Three bosons in a harmonic trap with a barrier, in one dimension

Three bosons (ħ = m = 1) move in the continuum on the whole line, in the potential v(x) = 0.5x² + 3 exp(−(x − 1)²). They have the Rydberg-dressed repulsion w(r) = 0.5/[1 + (r/2)⁶]. E is the lowest level, and E′ the second level.

Bounds, including those on v and orbital energies, are rounded outwards (lower ones down, upper ones up). Gaps come from the printed numbers.

Cutting the line at ±5 with Neumann conditions can only lower E, and v ≥ 12.500 outside. With one, two or three particles out there, their repulsion dropped and the rest bounded as below, the energy is at least 2.862 + 12.500 = 15.362, 1.190 + 2 × 12.500 = 26.190 or 3 × 12.500 = 37.500. So a lower bound for |x| < 5 holds on the whole line, up to 15.362.

Inside the cuts, orbitals 1 to 4 have energies of at least 1.190, 2.639, 3.683, 4.228. Dropping w gives E ≥ 3 × 1.190 = 3.570.

A preliminary trial state gives E ≤ 5.02. Bazley's inequality w ≥ P[P(w + c)⁻¹P]⁻¹P − c holds for any projection P and shift c > 0. If P keeps the orbital products with energy under the cutoff 5.02 + 3c, all others stay at or above 5.02, and a finite matrix gives the bound. Projected singly, the pairs in the orbitals (1,1,1), even or odd under exchange, would trade means for harmonic means:
pair | number | ⟨w⟩ | 1/⟨1/(w + 0.3)⟩ − 0.3
(1,1) even | 3 | 0.482 | 0.476
First order is about 3.570 + 3 × 0.482 ≈ 5.016. The cutoff 5.92 keeps two states and gives 5.000. The best trial state's main configurations in the first eight orbitals have these uncertified weights.
orbitals | energy | in that matrix's lowest state | in the best trial state
(1,1,1) | 3 × 1.190 = 3.570 | 1.0000 | 0.9978
(1,1,3) | 2 × 1.190 + 3.683 = 6.063 | left out | 0.0013
(1,2,2) | 1.190 + 2 × 2.639 = 6.468 | left out | 0.0006
(1,1,4) | 2 × 1.190 + 4.228 = 6.608 | left out | 0.0003
all others | – | under 0.0005 | under 0.0005

Rayleigh–Ritz with walls at ±5 gives upper bounds, and gaps are relative to w's effect, 1.44.
c | cutoff | Neumann states | lower | upper | gap | time
0.3 | 5.92 | 2 | 5.000 | 5.018 | 1.3% | 20 ms
1 | 8.02 | 8 | 5.0115 | 5.0128 | 0.090% | 20 ms
2 | 11.02 | 26 | 5.01220 | 5.01253 | 0.023% | 30 ms
3 | 14.02 | 64 | 5.012409 | 5.012457 | 0.0033% | 30 ms
5 | 20.02 | 208 | 5.012437 | 5.012449 | 0.00083% | 50 ms
At the fixed cutoff 14.02, c = 0.15 gives 5.011933, c = 1.5 gives 5.012369, c = 3 gives 5.012409 and c = 3.3 gives only the omitted states' 14.02 − 3 × 3.3 = 4.12. Altogether 5.012437 ≤ E ≤ 5.012449.

The same method encloses the other states.
state | bound without w (inside the cuts) | main orbitals and weight | lower | upper | minus E
second level | 5.019 | (1,1,2), 98% | 6.430657 | 6.430671 | [1.418208, 1.418234]
third level | 6.063 | (1,1,3), 84% | 6.9437136 | 6.9437234 | [1.9312646, 1.9312864]

Other repulsions give:
w | E | E′ − E
0.05/[1 + (r/2)⁶] | [3.71621, 3.71622] | [1.44682, 1.44684]
0.125/[1 + (r/2)⁶] | [3.93286, 3.93287] | [1.44370, 1.44372]
0.25/[1 + (r/2)⁶] | [4.29344, 4.29345] | [1.43754, 1.43756]
0.75/[1 + (r/2)⁶] | [5.72786, 5.72788] | [1.36267, 1.36271]